Bounds on the addition energy of a wheel with 6 spokes in the extended Hubbard model

The seven sites have one orbital each, and the 12 bonds are 1–2–…–7, 1–6, 1–7, 2–7, 3–7, 4–7 and 5–7. The Hamiltonian is H = −t Σ hᵢⱼ + U Σ nᵢ↑nᵢ↓ + V Σ (nᵢ − 1)(nⱼ − 1), where hᵢⱼ = Σσ (c†ᵢσ cⱼσ + h.c.) hops along a bond. Here t = 1, U = 6 and V = 1.5 on the bonds, so energies are in units of t.

E(N) is the lowest energy of this finite lattice model with N electrons and any spin. We bound Δ = E(7) + E(5) − 2E(6).

Bounds are rounded outwards (lower ones down, upper ones up, after a tiny safety margin that can shift even round values). Differences and percentages come from the printed numbers.

The one-electron levels are −3.646, −1 (twice), 1 (twice), 1.646 and 2, so six free electrons close a shell below a gap of 2.000. The interaction alone is least for occupations such as 1110101, 1111110 and 1111111, with 5, 6 and 7 electrons.

energy | N = 5 | N = 6 | N = 7 | second difference
free electrons | −10.292 | −11.292 | −10.292 | 2.000
least interaction energy | 0 | 0 | 0 | 0
best determinant found (upper bounds) | −5.968 | −6.070 | −3.610 | 2.562
Lanczos vector (upper bounds) | −7.068 | −7.151 | −4.318 | 2.916

The Lanczos vectors have spins 1/2, 0 and 1/2. To prove Δ > 0, lower bounds on E(5) and E(7) must add up to more than 2×(−7.151) = −14.302. For each N we minimize ⟨H⟩ over moments for which ⟨A†B⟩ is a positive semidefinite matrix and ⟨A†(Σnᵢ − N)⟩ = 0, averaging over the 12 permutations of the sites that preserve H, and verify the dual solution in interval arithmetic. For N = 5 and 7 every multiplet has a member with total Sᶻ = ½, so that is fixed too. Rung 0 draws A and B from 1, cᵢσ, nᵢ, nᵢ↑nᵢ↓, cᵢ↑cᵢ↓ and the spins Sᵢ, and each later rung adds a family, all together with adjoints, spin-rotated images and i ↔ j.

rung | added | most moments | seconds | E(5) ≥ | E(6) ≥ | E(7) ≥ | Δ ≥ | Δ ≤
0 | – | 49 | 0.1 | −10.925 | −12.001 | −10.001 | −6.624 | 12.616
1 | nᵢ↓cᵢ↑ on the 7 sites | 67 | 0.1 | −9.417 | −9.234 | −6.702 | −1.817 | 7.082
2 | c†c and cc on all 21 pairs (the D, Q and G conditions) | 239 | 0.8 | −7.513 | −7.604 | −5.047 | 1.742 | 3.822
3 | Sᶻᵢcⱼ↑ + S⁻ᵢcⱼ↓ on the 12 bonds | 306 | 1.2 | −7.475 | −7.528 | −4.855 | 1.972 | 3.670
4 | nᵢcⱼ↑ on the 12 bonds | 421 | 1.9 | −7.403 | −7.422 | −4.762 | 2.137 | 3.458
5 | c†ⱼ↓cᵢ↑cᵢ↓ on the 12 bonds | 572 | 2.5 | −7.379 | −7.366 | −4.701 | 2.222 | 3.346
6 | Sᶻᵢcₖ↑ + S⁻ᵢcₖ↓ on the 9 pairs i, k two bonds apart | 724 | 4.5 | −7.337 | −7.310 | −4.611 | 2.354 | 3.234

Rung 2 is the first to prove Δ > 0. By the last, six electrons are favoured over both 5 and 7 for every chemical potential between −7.151 + 7.337 = 0.186 and −4.611 + 7.151 = 2.540. From rung 4 on, the interaction provably widens the free gap of 2.000. The last brackets on the three energies are 0.269, 0.159 and 0.293 wide, which makes that on Δ 0.880 wide, or 30% of the trial states' |Δ|.

Rung 6 gives these bounds when it is told less about the sector.

rung 6 with | E(5) ≥ | E(6) ≥ | E(7) ≥ | Δ ≥ | Δ ≤
no condition on Sᶻ | −7.420 | −7.310 | −4.699 | 2.183 | 3.234
only ⟨Σnᵢ⟩ = N | −7.466 | −7.332 | −4.717 | 2.119 | 3.278

These are some of the last rung's uncertified moments, with the symmetry-averaged trial states' in brackets.

moment | N = 5 | N = 6 | N = 7
⟨n₁⟩ | 0.703 (0.703) | 0.878 (0.880) | 1.012 (0.979)
⟨n₇⟩ | 0.784 (0.783) | 0.733 (0.718) | 0.927 (1.127)
Σ⟨nᵢ↑nᵢ↓⟩ | 0.320 (0.371) | 0.532 (0.559) | 0.722 (0.674)

Around other electron numbers, rung 6 gives:

N | E(N) ≥ | E(N) ≤ | Δ ≥ | trial Δ | Δ ≤
2 | 0.023 | 0.024 | – | – | –
3 | −3.406 | −3.394 | 0.589 | 0.662 | 0.686
4 | −6.222 | −6.150 | 1.557 | 1.838 | 1.982
5 | −7.337 | −7.068 | 0.604 | 0.835 | 1.373
6 | −7.310 | −7.151 | 2.354 | 2.916 | 3.234
7 | −4.611 | −4.318 | 1.055 | 1.625 | 2.211
8 | −0.271 | 0.140 | 1.055 | 1.716 | 2.538
9 | 5.946 | 6.314 | 0.783 | 1.508 | 2.244
10 | 13.682 | 13.996 | – | – | –